Casimir bounds for Fe₄ as a sulfide-bridged chain

All 4 sites are Fe³⁺ (s = 5/2). H = Σ J Sᵢ·Sⱼ over 3 bonds (model values, cm⁻¹):
J = 400 on 2–3
J = 200 on 1–2, 3–4
Bound E₀, the lowest of its 1296 energies, by splitting H into solvable pieces.

Bounds are rounded outwards (lower ones down, upper ones up). Gaps come from the printed bounds.

If H is a sum of pieces, E₀ is at least the sum of their lowest eigenvalues. S(A) sums the spins on the sites A, so S(A)² = Σ s(s+1) + 2Σ Sᵢ·Sⱼ. Two such spins of sizes a and b, coupled to c (written a ⊗ b → c), have S(A)·S(B) = [c(c+1) − a(a+1) − b(b+1)]/2. Images are under (1 4)(2 3).

Minimizing each bond, E₀ ≥ −2×200×(5/2)×(5/2 + 1) − 400×(5/2)×(5/2 + 1) = −7000. That would need S₂·S(1,3) = −2×8.75 = −17.5, below its minimum −15.

A star is a site with some of its neighbours. A linear program shares the couplings among stars:
  200 S₂·S(1,3) ≥ −200×(5/2)×(5 + 1) = −3000; likewise S₃·S(2,4)
Pairs in several pieces get their full J: 2×200 = 400 on 2–3 (and pairs equivalent by symmetry). So E₀ ≥ −2×3000 = −6000.

Any state's mean energy bounds E₀ from above. A collinear state with 2, 4 down satisfies every bond and gives −2500 − 2×1250 = −5000. In a coupled state Sᵢ acts as gᵢS(A) (projection theorem), with g = 1 at first. Joining A to B adds the energy K times the product S(A)·S(B), where K = Σ J gᵢgⱼ over the bonds between them:
  Align S(1,3) to 5: g = 1/2.
  Align S(2,4) to 5: g = 1/2.
  S(1,3) with S(2,4), 5 ⊗ 5 → 0: product (0 − 30 − 30)/2 = −30, K = 2×200×(1/2)×(1/2) + 400×(1/2)×(1/2) = 200, energy −6000.
So E₀ ≤ −6000, with S = 0.

method | certified E₀ | relative gap to −6000.0
3 bonds | ≥ −7000.0 | 17%
+ 2 stars | ≥ −6000.0 | 0
SDP, ⟨O†O⟩ ≥ 0 for O linear in the spins (4 moments, <0.1 s) | ≥ −7000.1 | 17%
SDP, O quadratic (17 moments, <0.1 s) | ≥ −6000.01 | <0.001%
collinear | ≤ −5000.0 | 17%
coupled | ≤ −6000.0 | 0

The bounds meet: E₀ = −6000 cm⁻¹ exactly, and the coupled state minimizes every piece of the last split at once.